Two-dimensional LiHe⁴⁺ at a bond length of 0.15 in a trap: a short moment bootstrap, with its complete proof

An electron moves in the xz plane around two fixed nuclei on the z axis: A, of charge 3, at z = −0.075, and B, of charge 2, at z = 0.075. Its distances are a from A, b from B and r from the origin. A harmonic trap of frequency 8 is centred on the origin. E is the ground-state energy. In atomic units, without the constant Coulomb energy between A and B,
  H = −∇²/2 + V, with V = −3/a − 2/b + 32r².
A large variational calculation gives E ≈ −33.4208 (computed). The task is to bound E from below without a basis set, by a proof that can be checked by hand.

Use the elliptic coordinates λ = 20(a + b)/3 and μ = 20(a − b)/3, and let p = λ² − μ², so that λ ≥ 1, −1 ≤ μ ≤ 1 and V = 9(−1 + λ² + μ²)/50 − 200λ/(3p) + 40μ/(3p). The lowest state is unique and has no nodes, so it is a function of λ and μ. With Δ = ∇²,
  |∇λ|² = 1600(λ² − 1)/(9p), |∇μ|² = 1600(1 − μ²)/(9p), ∇λ·∇μ = 0, Δλ = 1600λ/(9p), Δμ = −1600μ/(9p).

Let ψ be the lowest state, ⟨X⟩ the mean of X with weight |ψ|², and g = ∇ ln ψ. For any function f, ⟨f(H − E)⟩ = 0, which after integrating by parts reads
  ⟨f|g|²/2 + f(V − E) − Δf/4⟩ = 0.
For any vector field Y, integrating by parts gives
  ⟨Y·g + div Y/2⟩ = 0,
where div(h∇v) = ∇h·∇v + hΔv. Here Y and ∇f must stay bounded near the charges, have no jumps, and grow at most like a power, so that no boundary term is left. The bootstrap keeps a few of these identities, forgets that they come from a wave function, and allows any probability distribution of the configuration and of g that satisfies them. The bound is the lowest energy of any allowed distribution. An identity that this distribution already satisfies can't improve it alone. One that it violates may not either, if other distributions tie with it. To prove a bound, add the identities with multipliers, so that f and Y become sums. Completing the square in g gives
  ⟨f(V − E) − Δf/4 + div Y/2 − |Y|²/(2f)⟩ ≤ 0, provided that f ≥ 0.
So if the function in these brackets is nowhere negative with E₀ in place of E, then (E − E₀)⟨f⟩ ≥ 0, and E ≥ E₀. “Proved” means that this was verified rigorously for all configurations by Bernstein subdivision. Proved bounds are rounded outwards. Limits are for ε → 0⁺, and a vanishing probability can still add to a mean that is large there. The distributions are rounded, so they meet even the kept identities only to within about 3% of their terms.

Each round scans a list of 18 simple identities for single additions, taking each f with its matching Y. It also looks for groups, by adding all the identities up to some degree and, if they gain, dropping the least useful in turn. It sets aside additions that gain too little, are numerically doubtful, or would bring more than 6 new identities or 11 in all. Of the rest it keeps the one with the largest estimate of ln(old gap/new gap)/(n + 1), even if another has a better bound. Here n is the number of identities added, and the gap is to the computed E. Any other additions shown are picked afterwards, and only if their bounds are worse and don't nearly tie. The tests on the distributions also come afterwards, and play no part in the choice.

Start with (1) and (2):
  (1) f = 1: ⟨|g|²⟩/2 + 9⟨−1 + λ² + μ²⟩/50 − 200⟨λ/p⟩/3 + 40⟨μ/p⟩/3 − E = 0.
  (2) Y = ∇λ: ⟨∇λ·g⟩ + 800⟨λ/p⟩/9 = 0.
With f = 1 and Y = 0.9∇λ, E ≥ −68 is proved.
The allowed distribution with the lowest energy is about this one (computed), which no wave function has:
  probability 1 at λ = 3, μ = −1 (on the axis, 0.15 from A), with g = −0.9∇λ
  probability 2.9ε at λ = 1, μ = ε − 1 (at A), with g = −0.9∇λ

Round 1. Some of the candidate identities, tested on this distribution with E = −68:
  (3) Y = ∇μ: ⟨∇μ·g⟩ − 800⟨μ/p⟩/9 = 0.
    Here the left side is 0 + 140 ≈ 140.
  (4) Y = μ∇μ: ⟨μ∇μ·g⟩ + 800⟨1/p⟩/9 − 1600⟨μ²/p⟩/9 = 0.
    Here the left side is 0 + 140 − 280 ≈ −140.
  (5) Y = μ∇λ: ⟨μ∇λ·g⟩ + 800⟨λμ/p⟩/9 = 0.
    Here the left side is 160 − 162 ≈ −2.
  (6) f = λ: ⟨λ|g|²⟩/2 − 400⟨λ/p⟩/9 − 200⟨λ²/p⟩/3 + 9⟨λ(−1 + λ² + μ²)⟩/50 + 40⟨λμ/p⟩/3 − E⟨λ⟩ = 0.
    Here the left side is 216 − 81 − 172 + 5 − 24 + 204 ≈ 148.
  (7) Y = λ∇λ: ⟨λ∇λ·g⟩ + 1600⟨λ²/p⟩/9 − 800⟨1/p⟩/9 = 0.
    Here the left side is −480 + 458 − 140 ≈ −162.
Adding identities to those kept so far would give (computed):
  (3) and (4): E ≥ −36
  (4): E ≥ −41
  (5): no gain (meaning under about 1% of what is left to gain)
  (6) and (7): no gain
  (3): E ≥ −50
Keep (3) and (4). The optimum is near f = 1 and Y = 0.598∇λ + (0.162 − 0.179μ)∇μ. To more digits, its bound is −35.7.
The search goes on, and adds identities in four more rounds. A short proof is then sought for each round in turn, from the last back, and this is the latest round that gives one. The best bound proved along the way, by Bernstein subdivision, is E ≥ −33.565, with f = 1 + 0.0003λ² + 0.033μ² and Y = (0.55394 + 0.028λ − 0.0017λ² + 0.02μ²)∇λ + (0.1688 − 0.1444μ − 0.014μ²)∇μ.

No short proof is found for E₀ = −36 or −36.5, so settle for E₀ = −38. Try larger and larger scales for the multipliers, rounding them to whole numbers one at a time and optimizing the rest again. The shortest proof found has f = 25 and Y = 15∇λ + (4 − 5μ)∇μ. Then
  Δf = 0
  div Y = −1600(5 − 15λ + 4μ − 10μ²)/(9p)
  |Y|² = 40000(λ² − 1)/p + 1600(1 − μ²)(4 − 5μ)²/(9p)
  U = f(V − E₀) − Δf/4 + div Y/2 = (9p(1891 + 9λ² + 9μ²) − 400(20 + 15λ + μ − 40μ²))/(18p)
No term of f is negative, so it remains to show that 2fU ≥ |Y|². Multiply by D = 9(λ² − μ²), which is positive:
  2DU = −8000 − 6000λ − 400μ + 17019λ² − 1019μ² + 81λ⁴ − 81μ⁴
  D|Y|² = −334400 − 64000μ + 360000λ² + 14400μ² + 64000μ³ − 40000μ⁴
  N = D(2fU − |Y|²) = 134400 − 150000λ + 54000μ + 65475λ² − 39875μ² − 64000μ³ + 2025λ⁴ + 37975μ⁴
N/(Df²) is lowest near λ = 1.4, μ = −0.53, so try simple squares, including some that are small there, along with factors that can't be negative in any configuration, and choose among them by linear programming:
  N = 264(11 − 9λ + λ²)² + (53000 + 8250λ + 1749λ²)(λ − 1)² + 44875(1 + μ)(1 − μ²) + 9125(1 + μ)²(1 − μ²)/2 + 5000μ²(1 − μ)² + 37/2 + 22λ + 34λ² + 12λ⁴ + 75075μ⁴/2
In the final forms, every term is a product of squares and of factors that are nonnegative in the allowed ranges, so N ≥ 0 everywhere, and E ≥ −38.